The head of the 1 ← 0 band of ⁸⁸Sr⁷⁸Se

For the ¹Σ⁺ state of ⁸⁸Sr⁷⁸Se, let ρ = r/(2.623 Å) > 0 be the scaled bond length and z = 1 − 1/ρ. At rotational quantum number J, in cm⁻¹,

H_J = 0.05932(−d²/dρ² + J(J + 1)/ρ²) + V, V = 272700z² − 368000z³ − 484000z⁴ + 832000z⁵ + 19000000z⁶.

The constant B = 0.05932 belongs to the reduced mass 41.305 u. V was fitted to CCSD(T)/def2-TZVPP energies from 2.35 to 2.94 Å (rms error 1 cm⁻¹ about its unrounded minimum) and made to keep a single well outside that range; the rounded numbers define H_J.

Its eigenvalues are E(v, J), v = 0, 1, …. The R branch has lines R(J) = E(1, J + 1) − E(0, J). Find a J at which they stop rising and turn back, and prove it. All claims are about this model, not about experiment.

Bounds, including derived ones, are rounded outwards (lower ones down, upper ones up). Widths come from the rounded bounds, not all of which are printed.

An uncertified grid solution has rotational constants B₀ = 0.0592224 and B₁ = 0.0590267. With m = J + 1 the lines are then near 252.84 + 0.1182491m − 0.0001957m², highest at J ≈ 301.1. The centrifugal term −4Dm³, with D = 0.05932²/272700 = 1.29×10⁻⁸, moves this to 271.7, and the grid's own lines peak at J = 261. A proof needs opposite signs for

R(261) − R(260) = E(1, 262) − E(1, 261) − E(0, 261) + E(0, 260),
R(262) − R(261) = E(1, 263) − E(1, 262) − E(0, 262) + E(0, 261).

Upper bounds alone decide neither. Sharp lower bounds up to v = 1 need a rough one on v = 2. Sturm's theorem gives V ≥ 208000(z + 0.003)² − 9 on z < 1. This Kratzer potential has the exact levels 208000·1.003²·(1 − g/n²) − 9, with g = 208000/0.05932 = 3506405.93 and n = v + ½ + √(g + (J + ½)²). Hence E(2, 260) ≥ 4505.5 (n = 1893.072978), E(2, 261) ≥ 4535.4 (n = 1893.211026), E(2, 262) ≥ 4565.4 (n = 1893.349593) and E(2, 263) ≥ 4595.4 (n = 1893.488679).

At J = 262, the 2 functions ρ^(2086 + k) exp(−2050ρ), k = 0, 1, have Ritz values θ = 4145.956, 4385.017, rounded up. The residuals (H − θᵢ)φᵢ of the Ritz vectors have the Gram matrix

G ≈ [11.49, −1.063; −1.063, 44.59].

The distances to 4565.4 are d = 419.4, 180.4. Lehmann's lower bounds are the eigenvalues of the matrix form of Temple's formula,

θᵢδᵢⱼ − Gᵢⱼ/√(dᵢdⱼ) ≈ [4145.928, 0.004; 0.004, 4384.770],

namely E(0, 262) ≥ 4145.928 and E(1, 262) ≥ 4384.769.

The table's first two rows take their upper bounds from ρ^2086 to ρ^2087, times exp(−2050ρ), and each later row adds one power at either end. Widths of enclosures are relative to 2B = 0.11864, the spacing of lines near the band's origin. Bounds that are not printed are kept to 7 decimals. Lehmann's times leave out optimizing the Kratzer potential and the exponents.

lower bounds | width of E(0, 262) | width of E(1, 262) | R(261) − R(260) | R(262) − R(261) | time
Kratzer | 11500% | 30300% | [−50, 50] | [−50, 50] | 200 ms
Lehmann, 2 functions | 24% | 209% | [−0.29, 0.28] | [−0.28, 0.29] | 20 ms
Lehmann, 4 functions | 0.074% | 207% | [−0.25, 0.25] | [−0.25, 0.25] | 30 ms
Lehmann, 6 functions | 0.0087% | 0.13% | [−0.00015, 0.00021] | [−0.00068, −0.00033] | 30 ms
Lehmann, 8 functions | 8.4×10⁻⁵% | 0.0026% | [0.0000255, 0.0000314] | [−0.0005068, −0.0004999] | 30 ms
Lehmann, 10 functions | 8.4×10⁻⁵% | 0.00017% | [0.0000284, 0.0000289] | [−0.0005035, −0.0005029] | 40 ms

Both signs are first decided with 8 functions. The last row gives

J | E(0, J) | E(1, J + 1) | R(J)
260 | [4085.8610116, 4085.8610117] | [4354.9681457, 4354.9681458] | [269.1071340, 269.1071342]
261 | [4115.8464117, 4115.8464118] | [4384.9535744, 4384.9535746] | [269.1071626, 269.1071629]
262 | [4145.9394671, 4145.9394672] | [4415.0461266, 4415.0461268] | [269.1066594, 269.1066597]

So the R branch of ⁸⁸Sr⁷⁸Se turns back at J = 261, about 16.3 cm⁻¹ above the band's origin. The rigid estimate 301.1 is 40 lines too late, and the corrected one, 271.7, is 11 lines too late.

Gaps and ratios use the printed bounds unless stated. Intermediate decimals and uncertified values are each rounded from full precision.